Handy–Bessis bounds for a symmetric top in the potential −5 cos θ, with M = 1 and K = 2

A symmetric top, whose axis is at an angle θ to a field, has H = J² + V with V = −5 cos θ. Energies are in units of the rotational constant B, and leave out the constant (A − B)K². The angular momentum is M = 1 about the field and K = 2 about the axis, and J is not truncated. Bound the lowest level of this sector, E₀.

Bounds, including derived ones, are rounded outwards (lower ones down, upper ones up). Widths and widening factors come from the printed numbers, and keep two significant digits.

Let z = cos θ, with a prime for d/dz. The lowest state has no node, so μₜ = ∫zᵗ Gψ dz, with G = (1 − z)^(1/2) (1 + z)^(3/2), are the moments of a positive measure. For a test function Gh, (H − E)Gh = GR with
  R = (z² − 1)h″ + (6z − 2)h′ + (−5z + 6 − E)h.
At E = E₀, ∫GRψ dz = 0. Taking h = zᵗ gives
  −5μₜ₊₁ + [(t + 2)(t + 3) − E]μₜ − 2tμₜ₋₁ − t(t − 1)μₜ₋₂ = 0
With μ₀ = 1, in terms of E alone,
  μ₁ = 1.2 − 0.2E
  μ₂ = 2.48 − 0.72E + 0.04E²
  μ₃ = 8.56 − 3.216E + 0.304E² − 0.008E³
  μ₄ = (29340 − 12440E + 1512E² − 68E³ + E⁴)/625
  μ₅ = (1170880 − 530340E + 74124E² − 4328E³ + 110E⁴ − E⁵)/3125

Their Hankel matrix must be positive, also when weighted by 1 − z². For instance,
  μ₂ − μ₁² = 1.04 − 0.24E ≥ 0
  μ₂μ₄ − μ₃² = (134836 − 87824E + 20816E² − 2236E³ + 110E⁴ − 2E⁵)/3125 ≥ 0
Where that fails, some h has R > 0, which the integral above forbids at E₀. At E = 3.86,
  h = z³ + 5z² + 13.6z + 17.57
  h′ = 3z² + 10z + 13.6
  h″ = 6z + 10
  R = −5z⁴ + 1.14z³ + 6.7z² − 3.146z + 0.3998
R is positive for −1 < z < 1, with minimum 0.030 at z ≈ 0.241. As h > 0 too, the local energy E + R/h exceeds E, and E₀ > 3.86 (Barta).
At E = 3.886,
  h = −z³ − 4z² − 12z − 15.1
  h′ = −3z² − 8z − 12
  h″ = −6z − 8
  R = 5z⁴ − 6.114z³ + 1.544z² + 0.132z + 0.0786
R is positive for −1 < z < 1, with minimum 0.029 at z ≈ 0.673. Here h < 0, so the local energy E + R/h is below E, and E₀ < 3.886.
The table has the best bounds found as more moments are used, each with an exactly checked h. Diagonalization guides the search for E. The interval's width is relative to the first excitation energy in this sector, E₁ − E₀ ≈ 7.21.

moments up to | matrix size | E₀ | width | seconds
z² | 2 | [2.3, 4.34] | 0.28 | 0.02
z⁴ | 3 | [3.865, 3.8840] | 0.0026 | 0.03
z⁶ | 4 | [3.879630, 3.879669] | 5.4×10⁻⁶ | 0.03
z⁸ | 5 | [3.87965845, 3.87965849] | 5.5×10⁻⁹ | 0.04

With moments up to z⁴: leaving out the matrix weighted by 1 − z² widens the interval to [−200.3, 3.8840], by a factor of 11000.

Perturbation theory about the free top multiplies its lowest state by 1 + h₁ + h₂ + …, with
  h₁ = (5/6)z
  h₂ = (−25z + 225z²)/756
Its partial sums, of the terms as rounded, compare with the best bounds on E₀ as follows.

order | energy term | sum | (sum − nearer bound)/(E₁ − E₀)
0 and 1 | 13/3 ≈ 4.333333 | 4.333333 | 0.063
2 | −100/189 ≈ −0.529101 | 3.804232 | −0.010
3 | 125/1701 ≈ 0.073486 | 3.877718 | −2.7×10⁻⁴
4 | 6250/750141 ≈ 0.008332 | 3.886050 | 8.9×10⁻⁴
5 | ≈ −0.007869 | 3.878181 | −2.0×10⁻⁴
6 | ≈ 0.001082 | 3.879263 | −5.5×10⁻⁵

Let E* be the lowest level for M = 2. With test functions (1 + z)² h,
  R = (z² − 1)h″ + (6z − 4)h′ + (−5z + 6 − E)h
  −5μₜ₊₁ + [(t + 2)(t + 3) − E]μₜ − 4tμₜ₋₁ − t(t − 1)μₜ₋₂ = 0
  μ₁ = 1.2 − 0.2E
  μ₂ = 2.08 − 0.72E + 0.04E²
  μ₃ = 6 − 2.976E + 0.304E² − 0.008E³
At E = 2.402,
  h = z³ + 4.6z² + 12.7z + 17.2
  h′ = 3z² + 9.2z + 12.7
  h″ = 6z + 9.2
  R = −5z⁴ + 4.598z³ + 5.4508z² − 6.9054z + 1.8856
R is positive for −1 < z < 1. Also h > 0, so E* > 2.402.
At E = 2.413,
  h = −z³ − 3z² − 10.4z − 13.1
  h′ = −3z² − 6z − 10.4
  h″ = −6z − 6
  R = 5z⁴ − 12.587z³ + 11.239z² − 4.2048z + 0.6103
R is positive for −1 < z < 1, with minimum 0.034 at z ≈ 0.894. Here h < 0, so the local energy E + R/h is below E, and E* < 2.413.
Moments up to z⁸ put E* in [2.40921110, 2.40921112], and E* − E₀ in [−1.47044739, −1.47044733].